Which orbitals give the best lower bound from a few operators: one C–C π bond and one C–H σ bond of isoxazole with its C5–H8 bond stretched to 1.25 Å

Isoxazole (C₃H₃NO, SMILES c1cnoc1, with its heavy atoms numbered from the left), with its C5–H8 bond stretched from 1.07 to 1.25 Å. Bond lengths in Å: C1–C5 1.36. We keep 4 electrons in 4 localized RHF/6-31G orbitals, and freeze the other 32. Filled in the mean field: 1 = σ(C5–H8), 2 = π(C1–C5). Empty: 3 = π*(C1–C5), 4 = σ*(C5–H8).

Let a_p and b_p remove an up and a down electron from orbital p, and E_pq = a_p†a_q + b_p†b_q. Then H = Σ h_pq E_pq + ½ Σ (pq|rs) (E_pq E_rs − δ_qr E_ps) is defined by these rounded integrals, with h_pq = h_qp and (pq|rs) = (qp|rs) = (rs|pq). Any others are set to zero. That can drop small repulsion integrals. With that and the rounding, this H is only a model of the active space. Energies are in millihartree.
h11 = −1967, h22 = −1508, h33 = −1263, h44 = −1249, h14 = −154, h23 = 160
(11|11) = 645, (11|22) = 323, (11|33) = 389, (11|44) = 614, (22|22) = 432, (22|33) = 424, (22|44) = 316, (33|33) = 466, (33|44) = 380, (44|44) = 634
(12|12) = 14, (13|13) = 28, (14|14) = 163, (23|23) = 113, (24|24) = 9, (34|34) = 19
(11|14) = 22, (11|23) = −102, (22|14) = 71, (22|23) = 23, (33|14) = 97, (33|23) = −26, (44|14) = −11, (44|23) = −97
(12|13) = −19, (12|24) = 10, (12|34) = −15, (13|24) = −14, (13|34) = 21, (14|23) = −37, (24|34) = −13

E₀ is the lowest energy of this finite-basis H for 4 electrons with total spin 0. ⟨H⟩ is linear in the moments γ_pq = ⟨E_pq⟩ and Γ(pq|rs) = ⟨E_pq E_rs⟩ − δ_qr γ_ps, the spin-free one- and two-electron reduced density matrices (RDMs). As H is real, we can take the state to be real, with γ_pq = γ_qp and Γ(pq|rs) = Γ(rs|pq) = Γ(qp|sr). Minimizing ⟨H⟩ over all values of the moments that meet a chosen set of necessary conditions is a semidefinite program, and gives a lower bound (the variational 2-RDM method, or bootstrap).

Our operators are the excitations E_pq, the triplet excitations M_pq = √6 b_p†a_q, the singlet pairs S_pq = b_q a_p + b_p a_q, the triplet pairs T_pq = √6 a_q a_p, the hole pairs S† and T†, and c_p = √2 a_p and c†. The square roots only clear fractions. Averaging a state over all directions of its spin leaves γ and Γ unchanged, so we always do so, for trial states too. Then γ and Γ determine the averages of our operators' products. Normal ordering gives
⟨E_pq†E_rs⟩ = δ_pr γ_qs + Γ(qp|rs)
⟨M_pq†M_rs⟩ = 3δ_pr γ_qs − Γ(qp|rs) − 2Γ(qs|rp)
⟨S_pq†S_rs⟩ = Γ(pr|qs) + Γ(ps|qr)
For holes, add 2δ_pq w_rs + 2δ_rs w_pq − δ_ps w_rq − δ_rq w_ps to each Γ(pq|rs), where w = δ − γ.

The N-representability conditions that we impose are:
- Sum rules, two for the number of electrons and one for the total spin: Σ γ_pp = 4, Σ_r Γ(pq|rr) = 3γ_pq and Σ_r Γ(pr|rq) = 0.
- Box bounds: 0 ≤ γ_pp ≤ 2, 0 ≤ Γ(pp|qq) ≤ 4, and any other γ is within ±1 and Γ within ±2.
- ⟨A†A⟩ ≥ 0 for each single operator A above.
- The square O†O has ⟨O†O⟩ ≥ 0 for every real combination O of the operators in a chosen basis, so that their moment matrix ⟨A†B⟩ is positive semidefinite. It has a block for each type of operator, and the constant 1 counts as type E. Complete blocks give the P (S, T), Q (S†, T†) and G (E, M) conditions.

This H is small enough to diagonalize, so we do that first. To make a trial state, we take the main kets of the exact lowest state, and optimize and round their amplitudes. This trial state, which we don't normalize, gives an upper bound. In its kets, pq creates the singlet pair a_p†b_q† + a_q†b_p†, and pp creates a_p†b_p†.
ψ = 200|11 22⟩ − 29|11 33⟩ − 23|22 44⟩ − 4|12 34⟩ + 4|33 44⟩ − 3|22 33⟩ − 2|11 23⟩ + |14 23⟩
Its energy is U ≈ −4647.194, and its correlation energy, counted from its first ket, is 38. The orbitals hold 1.97, 1.96, 0.04 and 0.03 electrons. By the gap we mean U minus the lower bound, and by a gain or loss a rise or fall of the lower bound. We also solve with complete blocks beforehand, and use that bound and E₀ to judge our progress and decide when to stop.

We start with an empty basis. The bound is then −7745.

A complete block is the same condition in any orbitals, but a few operators are not, and nor are the box bounds. We add up to 25 operators in these orbitals, and then start again in atom-centred orbitals that span the same space. To set that budget, we made a first run in each set of orbitals, not shown here. Each could go past 16 operators while its gap was still large, but had to stop once it had 28 or more. They added 28 and 25 respectively, and the first was cut off with its gap still large. We took the smallest number, but at least 16. At each step we look for single operators or small groups that would rule out the current minimizer, and shortlist them, mainly by cheap estimates that use ψ. We try each candidate by solving again, and keep the one that raises the bound most per operator. Those that we show or work through are picked afterwards: the winner, and a sample that favours large gains and violations. Choices are made before rounding, and ties or very near ties are broken arbitrarily. Gains, losses and computed bounds follow from the rounded gaps, so a very small gain or loss shows as zero. Moments, matrix entries, weights and other diagnostics are each rounded from unrounded values, so they can disagree in the last digits, or show as zero when small. Numbers are computed in floating point unless they are called proved. Proved bounds are rounded outwards, and the windows between them come from the printed numbers, as do percentages. By the minimizer we mean the optimal moments, taken near their analytic centre if they aren't unique.

The dual solution is a certificate: it writes ⟨H⟩ as the bound plus nonnegative terms, such as weighted squares. A term's slack is its value in ψ, so the slacks add up to the gap and show where the bound, or ψ, falls short. In a tight certificate, an operator's square can therefore have a large weight only if the operator nearly annihilates ψ. A certificate's split into squares isn't unique, so squares that we quote in different places can come from different splits. In tables, O combines the new operators, and perhaps some already in the basis, so that its square has a negative average at the minimizer.

Step 1. The gap is 3098. We try 22 candidates, and show 8.
Terms with most slack, taking at most one from each block: 163(2 + Γ(14|14)) has 289; 131(2 + Γ(22|23)) has 260; 101(2 − Γ(14|44)) has 202.
The off-diagonal moments that lower the minimizer's energy most, relative to ψ, are Γ(11|23) = 2 (−0.03 in ψ; coefficient −204 in ⟨H⟩, counting every term with this moment), Γ(23|44) = 2 (0.00 in ψ; coefficient −194 in ⟨H⟩), Γ(14|33) = −2 (0.00 in ψ; coefficient 194 in ⟨H⟩) and Γ(14|14) = −2 (−0.23 in ψ; coefficient 163 in ⟨H⟩).
add | O | ⟨O†O⟩ | in ψ | gain
M11, M14, M23, M44 | M14 + M23 + 0.8 M11 + 0.8 M44 | −50 | 0.2 | 1402
M13, M24 | M13 + M24 | −12 | <0.1 | 90
M14, M22, M23 | M14 − M22 + M23 | −36 | 0.1 | 854
M14, M23, M44 | M14 + M23 + M44 | −36 | 0.2 | 622
S12, S13, S24, S34 | S13 − S24 + S34 − 0.9 S12 | −44 | 1.5 | 1467
S12, S13, S34 | S13 + S34 − 0.9 S12 | −21 | 1.5 | 839
S13, S24, S34 | S13 − S24 + S34 | −24 | 0.1 | 816
S12†, S13†, S24†, S34† | S12† − S13† + S24† − 0.9 S34† | −44 | 1.4 | 1252
We keep S12, S13, S24 and S34.

Step 2. The gap is 1631. We try 22 candidates, and show 8.
Terms with most slack: 163(2 + Γ(14|14)) has 289; 113(2 + Γ(23|23)) has 194.
(a) The minimizer has Γ(14|14) = −2 (−0.23 in ψ; coefficient 163 in ⟨H⟩), γ11 = 1.97, γ44 = 0.03, Γ(11|11) = 1.95 and Γ(44|44) = 0. For O = S11† + 0.6 S44†,
⟨O†O⟩ = [4 − 4γ11 + 2Γ(11|11)] + 0.36[4 − 4γ44 + 2Γ(44|44)] + 2.4Γ(14|14) = 0.02 + 1.40 − 4.80 = −3.38, against 0.93 in ψ.
Adding S11† and S44† would constrain Γ(14|14), whose box-bound term has slack 289. They gain 299.
(b) The minimizer has Γ(14|44) = 2 (0.00 in ψ; coefficient −22 in ⟨H⟩), Γ(11|44) = 0 and Γ(14|41) = 0. For O = M14 + M44,
⟨O†O⟩ = [3γ44 − 2Γ(11|44) − Γ(14|41)] + [3γ44 − 3Γ(44|44)] − 6Γ(14|44) = 0.09 + 0.09 − 12.00 = −11.82, against 0.1 in ψ.
Adding M14 and M44 would constrain Γ(14|44), whose box-bound term has slack 132. They gain 130.
(c) The minimizer has Γ(12|42) = −2 (0.00 in ψ; coefficient 20 in ⟨H⟩) and Γ(12|43) = 2 (0.00 in ψ; coefficient −30 in ⟨H⟩). For A = M24, B = M12 and C = M13,
⟨A†A⟩ = 3γ44 − 2Γ(22|44) − Γ(24|42) = 0
⟨A†B⟩ = −3Γ(12|42) = 6, ⟨B†B⟩ = 3γ22 − 2Γ(11|22) − Γ(12|21) = 0
⟨A†C⟩ = −2Γ(12|43) − Γ(13|42) = −6, ⟨B†C⟩ = 3γ23 − 2Γ(11|23) − Γ(12|31) = 1.68, ⟨C†C⟩ = 3γ33 − 2Γ(11|33) − Γ(13|31) = 0
So O = A − 0.8B + 0.8C has ⟨O†O⟩ = −21, against 0.1 in ψ.
Adding M12, M13 and M24 would constrain Γ(12|43), Γ(13|42) and Γ(12|42), whose box-bound terms have slack 60 + 56 + 40 = 156. They gain 134.
Gains from other candidates: E14 and E41 → 274; M14 and M41 → 274; M22 and M23 → 107; S11†, S14† and S23† → 275; S22† and S33† → 193.
We keep S11† and S44†. To see why S11† and S44† go together, note that S11†|22 44⟩ = S44†|11 22⟩. These kets have amplitudes −23 and 200 in ψ, so they cancel in S11† + 0.12 S44†. Its square averages to 0.0010 in ψ, against 0.053 for S11† alone. The new certificate has S44† in the square of S11† + 0.14 S44†, with weight 289, and its cross terms with S44† supply all of the coefficient 163 of Γ(14|14) in ⟨H⟩.

Step 3. The gap is 1332. We try 22 candidates, and show 12.
(a) The minimizer has Γ(13|43) = −2 (0.00 in ψ; coefficient 42 in ⟨H⟩) and Γ(12|42) = −2 (0.00 in ψ; coefficient 20 in ⟨H⟩). For A = S14†, B = S33†, C = S22† and D = S23†,
⟨A†A⟩ = 2 − γ11 − γ44 + Γ(11|44) + Γ(14|41) = 0
⟨A†B⟩ = 2Γ(13|43) = −4, ⟨B†B⟩ = 4 − 4γ33 + 2Γ(33|33) = 3.82
⟨A†C⟩ = 2Γ(12|42) = −4, ⟨B†C⟩ = 2Γ(23|23) = −4, ⟨C†C⟩ = 4 − 4γ22 + 2Γ(22|22) = 0.06
⟨A†D⟩ = Γ(12|43) + Γ(13|42) = 4, ⟨B†D⟩ = −2γ23 + 2Γ(23|33) = 3.74, ⟨C†D⟩ = −2γ23 + 2Γ(22|23) = −4.26, ⟨D†D⟩ = 2 − γ22 − γ33 + Γ(22|33) + Γ(23|32) = 0
So O = A + 0.7B + 0.6C − 0.6D has ⟨O†O⟩ = −17, against 1.4 in ψ.
Adding S14†, S22†, S23† and S33† would constrain Γ(23|23), Γ(22|23), Γ(14|44), Γ(13|43) and 11 more, whose box-bound terms have slack 194 + 185 + 132 + 84 + 447 = 1042. They gain 894.
(b) The minimizer has Γ(23|23) = −2 (−0.28 in ψ; coefficient 113 in ⟨H⟩), γ22 = 1.95, γ33 = 0.05, Γ(22|33) = 0.01 and Γ(23|32) = −0.01. For O = M23 − 0.6 M32,
⟨O†O⟩ = [3γ33 − 2Γ(22|33) − Γ(23|32)] + 0.36[3γ22 − 2Γ(22|33) − Γ(23|32)] + 3.6Γ(23|23) = 0.14 + 2.10 − 7.20 = −4.96, against 1.2 in ψ.
Adding M23 and M32 would constrain Γ(23|23), whose box-bound term has slack 194. They gain 186.
(c) The minimizer has Γ(12|12) = −2 (0.00 in ψ; coefficient 14 in ⟨H⟩), γ11 = 1.95, Γ(11|11) = 1.94 and Γ(22|22) = 1.94. For O = S11† + S22†,
⟨O†O⟩ = [4 − 4γ11 + 2Γ(11|11)] + [4 − 4γ22 + 2Γ(22|22)] + 4Γ(12|12) = 0.08 + 0.08 − 8.00 = −7.84, against 0.15 in ψ.
Adding S22† would constrain Γ(12|12) and Γ(24|24), whose box-bound terms have slack 28 + 18 = 46. It gains 45.
Gains from other candidates: E14, E23 and E32 → 332; E14 and E44 → 129; M22 and M23 → 107; S11, S14, S23 and S33 → 377; S14, S23 and S33 → 233; S14 and S44 → 132; S14†, S22† and S33† → 538; S14†, S23† and S33† → 615; S23† → 127.
We keep S14†, S22†, S23† and S33†. Note that S22†|11 33⟩ = S33†|11 22⟩. These kets have amplitudes −29 and 200 in ψ, so they cancel in S22† + 0.14 S33†. Its square averages to 0.00016 in ψ, against 0.083 for S22† alone. The new certificate has S33† in the square of S22† + 0.37 S14† − 0.36 S23† + 0.35 S33† + …, with weight 81, and its cross terms with S33† supply all of the coefficient 113 of Γ(23|23) in ⟨H⟩.

Steps 4 to 14, showing only what we keep:
step | gap | add | O | ⟨O†O⟩ | in ψ | gain
4 | 438 | S12†, S13† | S12† − 0.9 S13† | −2.8 | 0.03 | 100
5 | 338 | E14, E23, E41 | E23 − 0.8 E14 − 0.5 E41 | −4.9 | 0.34 | 161
6 | 176.6 | E44 | E23 − E44 | −3.6 | 0.10 | 56.8
7 | 119.8 | E33 | E14 + E33 | −3.9 | 0.11 | 60.5
8 | 59.3 | E32 | E14 − E23 − 0.3 E32 + 0.3 E41 | −0.24 | 0.080 | 10.8
9 | 48.5 | M34, M43 | M34 − M43 | −12 | 0.2 | 20.5
10 | 27.98 | S34† | S12† − 0.2 S34† | −0.093 | 0.047 | 6.93
11 | 21.05 | M21 | M21 − M43 | −3.9 | 0.25 | 4.34
12 | 16.71 | M13 | M34 − 0.9 M13 | −0.75 | 0.083 | 3.96
13 | 12.75 | M24 | M24 + M43 | −0.44 | 0.13 | 1.19
14 | 11.56 | E22 | E23 + 0.3 E14 + 0.15 E32 + 0.05 E22 | −0.0081 | 0.0069 | 0.76

With 25 operators added, the bound is −4657.99 and the gap is 10.80.

The sum-of-squares certificate for the conditions that we chose, rounded to rational numbers and verified in exact arithmetic, proves E₀ ≥ −4658.00. These are some of its main squares:
weight | operator | slack
274 | E14 − 0.24 E44 + 0.15 E41 − 0.08 E23 + … | 1.6
135 | S11† − 0.18 S14† + 0.15 S44† − 0.07 S23† + … | 1.2
103 | S22† + 0.41 S23† + 0.16 S33† + 0.05 S14† + … | 0.2
Note that E14|22 44⟩ = E41|11 22⟩. These kets have amplitudes −23 and 200 in ψ, so they cancel in E14 + 0.12 E41. Its square averages to 0.0018 in ψ, against 0.028 for E14 alone.
Since S11† puts an electron into the nearly full σ(C5–H8), it nearly annihilates ψ, and its square averages to only 0.053 there.
Since S22† puts an electron into the nearly full π(C1–C5), it nearly annihilates ψ, and its square averages to only 0.083 there.

With the trial state, we have proved −4658.00 ≤ E₀ ≤ −4647.19, a window of 10.81, or 28% of ψ's correlation energy. Our earlier diagonalization gave E₀ ≈ −4647.40, so the lower bound is off by 10.60 and the upper by 0.21.

Now take atom-centred orbitals. In terms of the first set of orbitals χ, they are:
1 = sp(C5→H8) ≈ 0.76χ1 + 0.65χ4
2 = s(H8) ≈ 0.65χ1 − 0.76χ4
3 = p(C1) ≈ 0.77χ2 + 0.64χ3
4 = p(C5) ≈ 0.64χ2 − 0.77χ3
The integrals are rounded afresh, so E₀ may change a little:
h11 = −1815, h22 = −1400, h33 = −1251, h44 = −1520, h12 = −331, h34 = −151
(11|11) = 802, (11|22) = 463, (11|33) = 293, (11|44) = 578, (22|22) = 779, (22|33) = 203, (22|44) = 333, (33|33) = 549, (33|44) = 318, (44|44) = 561
(12|12) = 11, (14|14) = 66, (24|24) = 3, (34|34) = 7
(11|12) = −5, (11|34) = −19, (22|12) = 9, (22|34) = −7, (33|12) = −5, (33|34) = −4, (44|12) = −13, (44|34) = −13
(13|14) = −6, (14|24) = 2

As before, we first diagonalize H, solve with complete blocks, and make a trial state:
ψ = 100|12 34⟩ + 90|11 34⟩ + 89|11 33⟩ + 87|12 33⟩ + 65|22 34⟩ + 58|12 44⟩ + 53|22 33⟩ + 50|11 44⟩ + 43|22 44⟩ + 7|14 23⟩ − 5|33 44⟩
Its energy is U ≈ −4649.935, and its correlation energy, counted from the determinant of its most occupied natural orbitals, is 38. The orbitals hold 1.14, 0.86, 1.15 and 0.85 electrons.

With the same starting basis, the bound is −5384.

Steps 1 to 4, showing only what we keep:
step | gap | add | O | ⟨O†O⟩ | in ψ | gain
1 | 734 | S11, S44 | S11 + S44 | −8.0 | 1.5 | 132
2 | 602 | S34 | S11 − 0.8 S34 | −5.1 | 1.8 | 52
3 | 550 | S12†, S22† | S22† + 0.8 S12† | −8.3 | 0.03 | 83
4 | 467 | M31, M41 | M31 + 0.8 M41 | −7.7 | 0.11 | 73

Step 5. The gap is 394. We try 22 candidates, and show 11.
Slack in each block or other part of the certificate, leaving out any that rounds to zero: box bounds 174, single operators 135, M 34, S 17, S† 34.
Terms with most slack: the square of M31 + 0.18 M41 with weight 40 has 34; the square of S22† + 0.16 S12† with weight 45 has 34; the square of M13 with weight 21 has 29.
(a) The minimizer has Γ(24|24) = −2 (−0.01 in ψ; coefficient 3 in ⟨H⟩), Γ(22|22) = 0 and Γ(44|44) = 0.00. For O = S22 + S44,
⟨O†O⟩ = 2Γ(22|22) + 2Γ(44|44) + 4Γ(24|24) = 0.00 + 0.00 − 8.00 = −8.00, against 1.0 in ψ.
Adding S22 would constrain Γ(12|12) and Γ(24|24), whose box-bound terms have slack 26 + 6 = 32. It gains 28.
(b) The minimizer has Γ(22|44) = 1.94 (0.76 in ψ), Γ(14|42) = −2 (−0.41 in ψ; coefficient 4 in ⟨H⟩), γ11 = 1.03, γ12 = 1, γ22 = 0.988, Γ(11|44) = 0.02, Γ(12|44) = 2, Γ(14|41) = −0.01 and Γ(24|42) = −0.97. For O = M42 − 0.3 M41,
⟨O†O⟩ = [3γ22 − 2Γ(22|44) − Γ(24|42)] + 0.09[3γ11 − 2Γ(11|44) − Γ(14|41)] − 0.6[3γ12 − 2Γ(12|44) − Γ(14|42)] = 0.05 + 0.28 − 0.60 = −0.27, against 0.60 in ψ.
Adding M42 would constrain γ12, Γ(12|44) and Γ(14|42), whose box-bound terms have slack 25 + 19 + 6 = 50. It gains 2.
(c) The minimizer has Γ(11|33) = 2 (1.33 in ψ), Γ(33|33) = 0 (0.52 in ψ), Γ(11|11) = 0.06 (0.54 in ψ) and γ33 = 1. For O = E11 − E33,
⟨O†O⟩ = [γ11 + Γ(11|11)] + [γ33 + Γ(33|33)] − 2Γ(11|33) = 1.09 + 1.00 − 4.00 = −1.91, against 0.69 in ψ.
Adding E11 and E33 gains 50.
Gains from other candidates: E14, E24 and E42 → 21; E21 and E22 → 56; E24, E41 and E42 → 17; M24 → 8; S12 → 8; S11† → 22; S44† → 14; T13† and T23† → 15.
We keep S22, which takes a singlet pair from s(H8). The new certificate has S22 in the square of S22 + 0.03 S11 + …, with weight 96, and its cross terms with S22 supply all of the coefficient 11 of Γ(12|12) in ⟨H⟩.

Step 6. The gap is 366. We try 22 candidates, and show 10.
Off the diagonal, the energy is lowered most by Γ(12|44) = 2 (0.82 in ψ; coefficient −26 in ⟨H⟩), γ12 = 1 (0.96 in ψ; coefficient −662 in ⟨H⟩), γ34 = 1 (0.94 in ψ; coefficient −302 in ⟨H⟩) and Γ(22|34) = 2 (0.82 in ψ; coefficient −14 in ⟨H⟩).
add | O | ⟨O†O⟩ | in ψ | gain
E11, E33 | E11 − E33 | −1.9 | 0.69 | 50
E12, E44 | E44 − 0.8 E12 | −1.0 | 0.69 | 10
M13 | M13 + 0.2 M41 | −0.18 | 1.5 | 1
M14 | M31 + 0.2 M14 + 0.2 M41 | −0.18 | 0.85 | 1
M14, M32, M42 | M42 − 0.6 M14 + 0.6 M32 | −12 | 0.8 | 20
M24 | M24 − 0.8 M41 | −7.6 | 2.6 | 8
S12 | S44 + 0.8 S12 | −5.1 | 1.2 | 76
S33 | S33 + S44 | −8.0 | 2.9 | 15
T14, T24 | T14 − 0.7 T24 | −4.1 | 0.27 | 15
T13†, T23† | T23† + 0.7 T13† | −4.1 | 0.27 | 15
We keep S12, which takes a singlet pair from sp(C5→H8) and s(H8). The operator S12 − 1.2 S22 takes an electron from the antibonding combination of sp(C5→H8) and s(H8), φ1 − 1.2φ2 (where φ_p is orbital p), which holds only 0.03 electrons. So its square averages to only 0.051 in ψ, against 1.2 for S12 alone. The new certificate has S12 in the square of S22 − 0.51 S12 − 0.022 S44, with weight 88, and its cross terms with S12 supply all of the coefficient 4 of Γ(14|24) in ⟨H⟩.

Step 7. The gap is 289.9. We try 22 candidates, and show 9.
Terms with most slack: the square of S33† with weight 80 has 36; the square of E42 with weight 57 has 30; the square of S44 + 0.82 S22 + 0.8 S11 − 0.32 S12 + … with weight 18 has 24.
(a) The minimizer has Γ(11|12) = −0.19 (0.57 in ψ; coefficient −10 in ⟨H⟩), Γ(11|11) = 0.19 (0.54 in ψ), γ11 = 1.09, γ12 = 1, γ22 = 0.95, Γ(11|22) = 0.95 and Γ(12|21) = 0.83. For O = S11† + 0.7 S12†,
⟨O†O⟩ = [4 − 4γ11 + 2Γ(11|11)] + 0.49[2 − γ11 − γ22 + Γ(11|22) + Γ(12|21)] + 1.4[2Γ(11|12) − 2γ12] = 0.02 + 0.85 − 3.33 = −2.46, against less than 0.01 in ψ.
Adding S11† gains 35.7.
(b) The minimizer has Γ(11|33) = 1.92 (1.33 in ψ), Γ(33|33) = 0 (0.52 in ψ) and γ33 = 1. For O = E33 − 0.9 E11,
⟨O†O⟩ = [γ33 + Γ(33|33)] + 0.81[γ11 + Γ(11|11)] − 1.8Γ(11|33) = 1.00 + 1.04 − 3.46 = −1.42, against 0.63 in ψ.
Adding E11 and E33 gains 60.0.
(c) The minimizer has Γ(13|32) = 1.73 (−0.56 in ψ; coefficient 0 in ⟨H⟩), Γ(13|31) = −0.84 and Γ(23|32) = −0.12. For O = E31 − 0.9 E32,
⟨O†O⟩ = [γ11 + Γ(13|31)] + 0.81[γ22 + Γ(23|32)] − 1.8[γ12 + Γ(13|32)] = 0.25 + 0.67 − 4.91 = −3.99, against 0.06 in ψ.
Adding E31 and E32 gains 7.5.
Gains from other candidates: M24 → 0.1; M34 and M43 → 13.8; M42 → 0.0; S33 → 16.4; S33† and S44† → 14.0; T14 and T24 → 11.6.
We keep S11†, which puts a singlet pair into sp(C5→H8). The operator S11† + 0.9 S12† puts an electron into the bonding combination of sp(C5→H8) and s(H8), φ1 + 0.9φ2, which already holds 1.97 electrons. So its square averages to only 0.069 in ψ, against 0.53 for S11† alone. The new certificate has S11† in the square of S11† + 0.66 S12† + 0.06 S22†, with weight 57, and its cross terms with S11† supply −150 of the coefficient −662 of γ12 in ⟨H⟩.

Step 8. The gap is 254.2. We try 22 candidates, and show 7.
Off the diagonal, the energy is lowered most by Γ(12|44) = 2 (0.82 in ψ; coefficient −26 in ⟨H⟩), γ12 = 1 (0.96 in ψ; coefficient −662 in ⟨H⟩), γ34 = 1 (0.94 in ψ; coefficient −302 in ⟨H⟩) and Γ(22|34) = 2 (0.82 in ψ; coefficient −14 in ⟨H⟩).
add | O | ⟨O†O⟩ | in ψ | gain
E11, E33 | E33 − 0.9 E11 | −1.0 | 0.63 | 31.1
E31, E32 | E31 − 0.8 E32 | −2.5 | 0.08 | 6.6
M33, M34, M43 | M34 − 0.9 M43 − 0.3 M33 | −12 | 2.4 | 42.7
M34, M43 | M34 − M43 | −12 | 4.3 | 14.0
S33 | S33 + S44 | −7.7 | 2.9 | 14.8
S44† | S11† + S44† + 0.7 S12† | −1.5 | 1.0 | 8.7
T13†, T23† | T23† + 0.8 T13† | −4.3 | 0.19 | 11.4
We keep E11 and E33. Note that E33|12 34⟩ = E11|12 34⟩. So this ket of ψ is annihilated by E33 − E11. Its square averages to 0.69 in ψ, against 1.7 for E33 alone. The new certificate has E11 in the square of E33 − 0.8 E11, with weight 55.

Step 9. The gap is 223.1. We try 22 candidates, and show 11.
(a) The minimizer has Γ(12|33) = 0 (1.10 in ψ; coefficient −10 in ⟨H⟩). For A = E11, B = E33 and C = E12,
⟨A†A⟩ = γ11 + Γ(11|11) = 1.56
⟨A†B⟩ = Γ(11|33) = 1.25, ⟨B†B⟩ = γ33 + Γ(33|33) = 1
⟨A†C⟩ = γ12 + Γ(11|12) = 1.61, ⟨B†C⟩ = Γ(12|33) = 0, ⟨C†C⟩ = γ22 + Γ(12|21) = 1.74
So O = A − 0.8B − 0.7C has ⟨O†O⟩ = −1.2, against 0.43 in ψ.
Adding E12 would constrain γ12, whose box-bound term has slack 19. It gains 20.5.
(b) The minimizer has Γ(34|34) = −2 (0.34 in ψ; coefficient 7 in ⟨H⟩), Γ(33|33) = 0 and Γ(44|44) = 0.40. For O = S33 + 0.9 S44,
⟨O†O⟩ = 2Γ(33|33) + 1.62Γ(44|44) + 3.6Γ(34|34) = 0.00 + 0.65 − 7.20 = −6.55, against 2.6 in ψ.
Adding S33 would constrain Γ(34|34), whose box-bound term has slack 16. It gains 17.7.
(c) The minimizer has Γ(13|14) = −0.65 (0.01 in ψ; coefficient −12 in ⟨H⟩) and Γ(11|34) = 1.63 (1.07 in ψ; coefficient −38 in ⟨H⟩). For A = M13, B = M41 and C = M31,
⟨A†A⟩ = 3γ33 − 2Γ(11|33) − Γ(13|31) = 1.10
⟨A†B⟩ = −3Γ(13|14) = 1.94, ⟨B†B⟩ = 3γ11 − 2Γ(11|44) − Γ(14|41) = 2.42
⟨A†C⟩ = −3Γ(13|13) = 0, ⟨B†C⟩ = −2Γ(11|34) − Γ(13|41) = −1.89, ⟨C†C⟩ = 3γ11 − 2Γ(11|33) − Γ(13|31) = 1.48
So O = A − B − 0.8C has ⟨O†O⟩ = −2.4, against 1.8 in ψ.
Adding M13 gains 0.0. The new minimizer satisfies this square mainly by moving Γ(13|13) from 0 to 0.43.
Gains from other candidates: E43 → 7.7; M32 → 4.1; M33 and M34 → 10.6; M33, M34 and M43 → 34.8; M34 and M43 → 13.7; S44† → 15.3; T14 and T24 → 10.0; T13† and T23† → 10.0.
We keep E12, which moves an electron from s(H8) to sp(C5→H8). The operator E12 − 0.9 E11 takes an electron from the antibonding combination of s(H8) and sp(C5→H8), φ2 − 0.9φ1, which holds only 0.03 electrons. So its square averages to only 0.063 in ψ, against 1.5 for E12 alone. The new certificate has E12 in the square of E33 − 0.98 E11 + 0.18 E12, with weight 45.

Steps 10 to 20, showing only what we keep:
step | gap | add | O | ⟨O†O⟩ | in ψ | gain
10 | 202.6 | S33 | S33 + 0.9 S44 | −6.5 | 2.6 | 18.4
11 | 184.2 | S44† | S11† + 0.9 S44† + 0.7 S12† | −2.0 | 0.80 | 15.8
12 | 168.4 | M33, M34 | M34 − 0.7 M33 | −3.6 | 0.03 | 69.5
13 | 98.9 | M44 | M44 + 0.6 M33 | −0.82 | 0.31 | 36.6
14 | 62.3 | E21 | E33 − 0.7 E12 − 0.6 E21 | −0.69 | 0.46 | 12.8
15 | 49.5 | M42 | M42 − 0.8 M41 | −2.9 | 0.07 | 7.2
16 | 42.3 | 1 | E11 + 0.7 E21 − 0.7 E33 − 0.9 | −0.093 | 0.19 | 5.3
17 | 37.0 | M43 | M43 − M44 | −0.36 | 0.027 | 5.9
18 | 31.1 | M11 | M43 − M44 + 0.5 M11 | −0.48 | 0.41 | 19.7
19 | 11.38 | E22 | E11 − 0.7 E12 − 0.6 E22 + 0.56 E21 − 0.4 E33 | −0.018 | 0.030 | 3.52
20 | 7.86 | S34† | S22† + 0.9 S12† − 0.9 S34† − 0.9 S44† | −0.81 | 0.010 | 0.83

With 25 operators added, the bound is −4656.97 and the gap is 7.03.

The sum-of-squares certificate for the conditions that we chose, rounded to rational numbers and verified in exact arithmetic, proves E₀ ≥ −4656.97. These are some of its main squares:
weight | operator | slack
515 | E22 + 0.33 E12 + 0.32 E11 − 1.42 + … | 0.4
232 | E11 − 0.53 E12 + 0.28 E21 − 0.75 + … | 0.5
108 | M44 − 0.51 M43 + 0.49 M34 + 0.25 M33 + … | 2.5

With the trial state, we have proved −4656.97 ≤ E₀ ≤ −4649.93, a window of 7.04, or 19% of ψ's correlation energy. Our earlier diagonalization gave E₀ ≈ −4649.97, so the lower bound is off by 7.00 and the upper by 0.04.

Each set of orbitals has its own trial state, and complete blocks would leave them gaps of 2.072 and 1.933. So to compare them, we give how far each gap is above that:
operators added, at most | localized orbitals | atom-centred orbitals
0 | 3096 | 732
5 | 1629 | 465
10 | 436 | 252.3
15 | 174.5 | 166.5
20 | 25.91 | 40.4
25 | 8.73 | 5.10